Temple and Schur bounds for Fe₂Gd₂ as a square

Sites 1, 3 are Fe³⁺ (s = 5/2); sites 2, 4 are Gd³⁺ (s = 7/2). H = Σ J Sᵢ·Sⱼ over 4 bonds (model values, cm⁻¹):
J = 2 on 1–2, 3–4
J = 1 on 1–4, 2–3
Bound E(S), the lowest energy of total spin S, and find the ground state's spin.

Bounds are rounded outwards (lower ones down, upper ones up), and the squared elements w and the terms of Schur's sum are rounded up. Errors and differences come from the printed numbers.

With S(…) summing spins, H is H₀ = S(1,3)·S(2,4) plus V = S₁·S₂ + S₃·S₄. If S(1,3) and S(2,4) have spins a and b, H₀ has Kambe's levels ε = −0.5 a(a+1) − 0.5 b(b+1) + 0.5 S(S+1). Piece by piece,
  S₁·S₂ ≥ −(5/2)×(7/2 + 1) = −11.25
  S₃·S₄ ≥ −(5/2)×(7/2 + 1) = −11.25
So V ≥ −11.25 − 11.25 = −22.5.

By Weyl, a sector's nth level is at least its nth ε − 22.5; ρ is this bound for n = 2. Its first Kambe state has ⟨H⟩ = η ≥ E, where each bond of V adds J × projection factors × the dot product of the groups it joins. V's squared elements w to other states follow from 6j symbols, and only nonzero ones are listed. Temple gives E ≥ η − Σw/(ρ − η) if η < ρ. The Schur complement gives E ≥ L if L < ρ and Σ w/(ε − 22.5 − L) ≤ η − L.

S = 2, 24 multiplets: (a, b) = (5, 7) at ε = −40, (5, 6) at −33, (4, 6) at −28, (5, 5) at −27, …
  η = −40 + 1×(1/2)×(1/2)×(−40) + 1×(1/2)×(1/2)×(−40) = −60, and ρ = −55.5.
  To (4, 6) at −28: w = (1 + 1)²×525/208 < 10.097
  Temple: E ≥ −60 − 10.097/4.5 ≥ −62.244.
  Schur: L = −60.965 works, as 10.097/10.465 ≤ 0.96484 ≤ 0.965.

S = 3, 29 multiplets: (a, b) = (5, 7) at ε = −37, (4, 7) at −32, (5, 6) at −30, (4, 6) at −25, …
  η = −37 + 1×(1/2)×(1/2)×(−37) + 1×(1/2)×(1/2)×(−37) = −55.5, and ρ = −54.5.
  To (4, 6) at −25: w = (1 + 1)²×30/13 < 9.231
  Temple: E ≥ −55.5 − 9.231/1 ≥ −64.731, worse than Weyl's −59.5.
  Schur: L = −56.524 works, as 9.231/9.024 ≤ 1.023 ≤ 1.024.

S = 1, 16 multiplets: (a, b) = (5, 6) at ε = −35, (5, 5) at −29, (4, 5) at −24, (5, 4) at −24, …
  η = −35 + 1×(1/2)×(1/2)×(−35) + 1×(1/2)×(1/2)×(−35) = −52.5, and ρ = −51.5.
  To (4, 5) at −24: w = (1 + 1)²×105/22 < 19.1
  Temple: E ≥ −52.5 − 19.1/1 ≥ −71.600, worse than Weyl's −57.5.
  Schur: L = −54.801 works, as 19.1/8.301 ≤ 2.301 ≤ 2.301.

S = 4, 31 multiplets: (a, b) = (5, 7) at ε = −33, (4, 7) at −28, (5, 6) at −26, (3, 7) at −24, …
  η = −33 + 1×(1/2)×(1/2)×(−33) + 1×(1/2)×(1/2)×(−33) = −49.5, and ρ = −50.5.
  To (4, 6) at −21: w = (1 + 1)²×238/117 < 8.137
  Temple fails, as η ≥ ρ.
  Schur: L = −50.64 works, as 8.137/7.14 ≤ 1.1397 ≤ 1.14.

Diagonalization certifies −60.57632 ≤ E(2) ≤ −60.57631. Errors from that upper end, relative to η − E ≈ −60 + 60.57631 = 0.57631, with Schur and Ritz keeping the lowest Kambe states exactly:
  Weyl: ≥ −62.5 (334%)
  Temple: ≥ −62.244 (289%)
  1 to 2 states: ≥ −60.965 (67%), ≤ −60 (100%)
  3 states: ≥ −60.598 (3.8%), ≤ −60.544 (5.6%)
  6 states: ≥ −60.598 (3.8%), ≤ −60.544 (5.6%)
  9 states: ≥ −60.57718 (0.15%), ≤ −60.5748 (0.26%)
  16 states: ≥ −60.57635 (<0.01%), ≤ −60.57625 (0.010%)
Second-order perturbation theory, −60 − 10.097/12 ≈ −60.841, is too low by 46% of η − E.

For other spins Weyl gives E(0) ≥ −52.5 from (5, 5), E(5) ≥ −50.5 from (5, 7), E(6) ≥ −44.5 from (5, 7), and no less for the rest. So S = 2 is lowest, by between −56.524 + 60.57631 = 4.05231 and −55.5 + 60.57632 = 5.07632 cm⁻¹.